Bounds on the spin states of a dimer of σ-, π- and δ-bonded ions with six electrons

The cluster has eight orbitals and six electrons, with model parameters in eV:
- ion A: orbitals σ, π, π′ and δ at ε = 0, with π, π′ and δ raised by 0.5; U = 1.5, J = 0.3
- ion B: orbitals σ, π, π′ and δ at ε = −2, with π, π′ and δ raised by 0.5; U = 1.5, J = 0.3
Each atom has Σ εᵢnᵢ + U Σ nᵢ↑nᵢ↓, plus Kanamori's (U − 5J/2)nᵢnⱼ − 2J Sᵢ·Sⱼ + J(c†ᵢ↑c†ᵢ↓cⱼ↓cⱼ↑ + h.c.) for each pair of its orbitals. The hopping −t Σσ (c†ᵢσ cⱼσ + h.c.) has t = 0.4 for A(σ)–B(σ); t = 0.2 for A(π)–B(π) and A(π′)–B(π′); t = 0.05 for A(δ)–B(δ).

E(S) is this finite model's lowest energy with total spin S, measured from −1.8 eV, the rounded minimum without hopping. Which spin is lowest, and how much of the Hilbert space does a proof need?

Bounds are rounded outwards (lower ones down, upper ones up, after a tiny safety margin that can shift even round values). Unless stated otherwise, differences and percentages come from the printed numbers.

Write n(s) for an atom with n electrons and spin s. The atomic multiplets used below are
- A: 1(1/2) at 0 and 0.5; 2(1) at 1.1 and 1.6; 2(0) at 1.346, 1.7 and 2.2; 3(3/2) at 2.8; 3(1/2) at 3.374, 3.7 and 4.6
- B: 3(3/2) at −3.2 and −2.7; 4(2) at −2.9; 4(1) at −1.983, −1.7 and −0.817; 5(3/2) at −0.7 and −0.2; 5(1/2) at 0.2

Sort the states of spin S into classes by the multiplet on each atom. If a state's parts have lengths xₖ, then ⟨H⟩ ≥ Σ fₖxₖ² − 2Σ τₖₗxₖxₗ, where fₖ is class k's atomic energy and τₖₗ, for l < k, is the norm of the hopping between two classes. So this comparison matrix's lowest eigenvalue bounds E(S) from below. H also conserves the parity of the electron count in each of {A(σ), B(σ)}, {A(π), B(π)}, {A(π′), B(π′)} and {A(δ), B(δ)}, so each parity sector can have its own matrix, and E(S) is at least the least of their bounds. Numerically a lowest state lies in (even, odd, even, odd) for S = 1 and (even, odd, odd, even) for S = 2 and 3. There the matrix has 75 classes for S = 1, 27 classes for S = 2 and three classes for S = 3, of which the table lists the main ones.

class | A B | f | τ to earlier rows, S = 1 | τ to earlier rows, S = 2 | τ to earlier rows, S = 3 | x² at the bound, S = 1 | true weight
1 | 2(1) 4(2) | 0 | – | – | – | 0.799 | 0.857
2 | 2(0) 4(2) | 0.6 | no such state | – | no such state | – | –
3 | 2(1) 4(1) | 1.2 | – | – | no such state | 0.017 | 0.004
4 | 3(3/2) 3(3/2) | 1.4 | 0.0842 to 1, 0.236 to 3 | 0.200 to 1, 0.166 to 3 | 0.283 to 1 | 0.008 | 0.004
5 | 2(1) 4(1) | 1.417 | 0.406 to 4 | 0.315 to 4 | no such state | 0.005 | 0.002
6 | 1(1/2) 5(3/2) | −0.2 + 1.8 = 1.6 | 0.224 to 1, 0.131 to 3 | 0.0433 to 1, 0.0354 to 2, 0.205 to 3 | no such state | 0.022 | 0.018
7 | 1(1/2) 5(3/2) | 0.5 − 0.7 + 1.8 = 1.6 | 0.447 to 1, 0.200 to 3, 0.115 to 5 | 0.346 to 1, 0.283 to 2, 0.346 to 3, 0.273 to 5 | no such state | 0.068 | 0.063
8 | 2(0) 4(1) | 1.8 | 0.185 to 6, 0.283 to 7 | no such state | no such state | 0.011 | 0.005
9 | 2(0) 4(1) | 2.017 | 0.244 to 7 | no such state | no such state | 0.005 | 0.002
10 | 3(1/2) 3(3/2) | 2.3 | 0.262 to 1, 0.115 to 3, 0.182 to 5, 0.232 to 8, 0.445 to 9 | 0.203 to 1, 0.284 to 2, 0.166 to 3, 0.315 to 5 | no such state | 0.018 | 0.012
11 | 2(0) 4(1) | 2.329 | 0.427 to 6, 0.0101 to 7 | no such state | no such state | 0.002 | 0.001
12 | 3(1/2) 3(3/2) | 2.474 | 0.429 to 1, 0.192 to 3, 0.00641 to 5, 0.271 to 8, 0.0136 to 9, 0.219 to 11 | 0.332 to 1, 0.271 to 2, 0.332 to 3, 0.0152 to 5 | no such state | 0.028 | 0.026
13 | 1(1/2) 5(1/2) | 2.5 | 0.400 to 3, 0.209 to 5, 0.283 to 8, 0.193 to 9, 0.00958 to 11 | no such state | no such state | 0.002 | 0.0002
14 | 3(1/2) 3(3/2) | 3.2 | 0.129 to 1, 0.0755 to 3, 0.107 to 8, 0.0350 to 11 | 0.0250 to 1, 0.0204 to 2, 0.118 to 3 | no such state | 0.002 | 0.001
the rest | … | … | … | … | … | 0.013 | 0.005

With their entries unrounded, the whole matrices' lowest eigenvalues are at least −0.306, −0.219 and −0.056. Next, keep all states below a cut in f. Alone they give an upper bound. Keeping their coupling to the rest, whose own block is replaced by floors from its comparison matrix, gives a lower bound. For S = 1 the cuts keep 15, 562, 1179 and 1417 of 1512 states. The last row is a verified diagonalization, and the others took 22 s in all.

method | E(1) | E(2) | E(3)
classes by charge alone | ≥ −0.750 | ≥ −0.550 | ≥ −0.135
classes by multiplet | ≥ −0.319 | ≥ −0.250 | ≥ −0.056
classes by multiplet and parity | ≥ −0.306 | ≥ −0.227 | ≥ −0.056
cut at 1 eV | [−0.306, 0.001] | [−0.227, 0.001] | [−0.056, 0.001]
cut at 3 eV | [−0.282, −0.257] | [−0.196, −0.186] | [−0.056, −0.054]
cut at 6 eV | [−0.275, −0.272] | [−0.193, −0.192] | [−0.056, −0.055]
cut at 10 eV | [−0.275, −0.274] | [−0.193, −0.192] | [−0.056, −0.055]
all states | [−0.2744, −0.2743] | [−0.1930, −0.1929] | [−0.0558, −0.0557]

For S = 1 the multiplet bound in the sector shown misses the last row's upper end by 0.0317 eV, or 12% of |E(1)|, which measures the gain from hopping. Making the true state's couplings between classes all negative accounts for 11% of the unrounded slack; that part is interference around loops of classes. The ground state is a triplet, as the same diagonalization puts the spins not shown at or above 0.58 eV, and the quintet is 81.3 to 81.5 meV higher. Given its upper bound, the rows down to classes by multiplet already exclude the other spins shown. Successive intervals from S = 1 are in the ratio 1 : 1.69, where a Heisenberg coupling gives 1 : 3/2 and pure double exchange gives equal ones.

With every hopping scaled, the bound by multiplet and parity and a numerical eigenvector give these brackets.

factor | E(1) | E(2) | E(3) | width/|E(1)|
0.25 | [−0.01727, −0.01717] | [−0.01128, −0.01110] | [−0.00357, −0.00356] | 0.58%
0.5 | [−0.0703, −0.0687] | [−0.0478, −0.0449] | [−0.01420, −0.01419] | 2.3%
1.5 | [−0.789, −0.608] | [−0.578, −0.470] | [−0.12178, −0.12177] | 30%
2 | [−1.517, −1.050] | [−1.050, −0.856] | [−0.20878, −0.20877] | 44%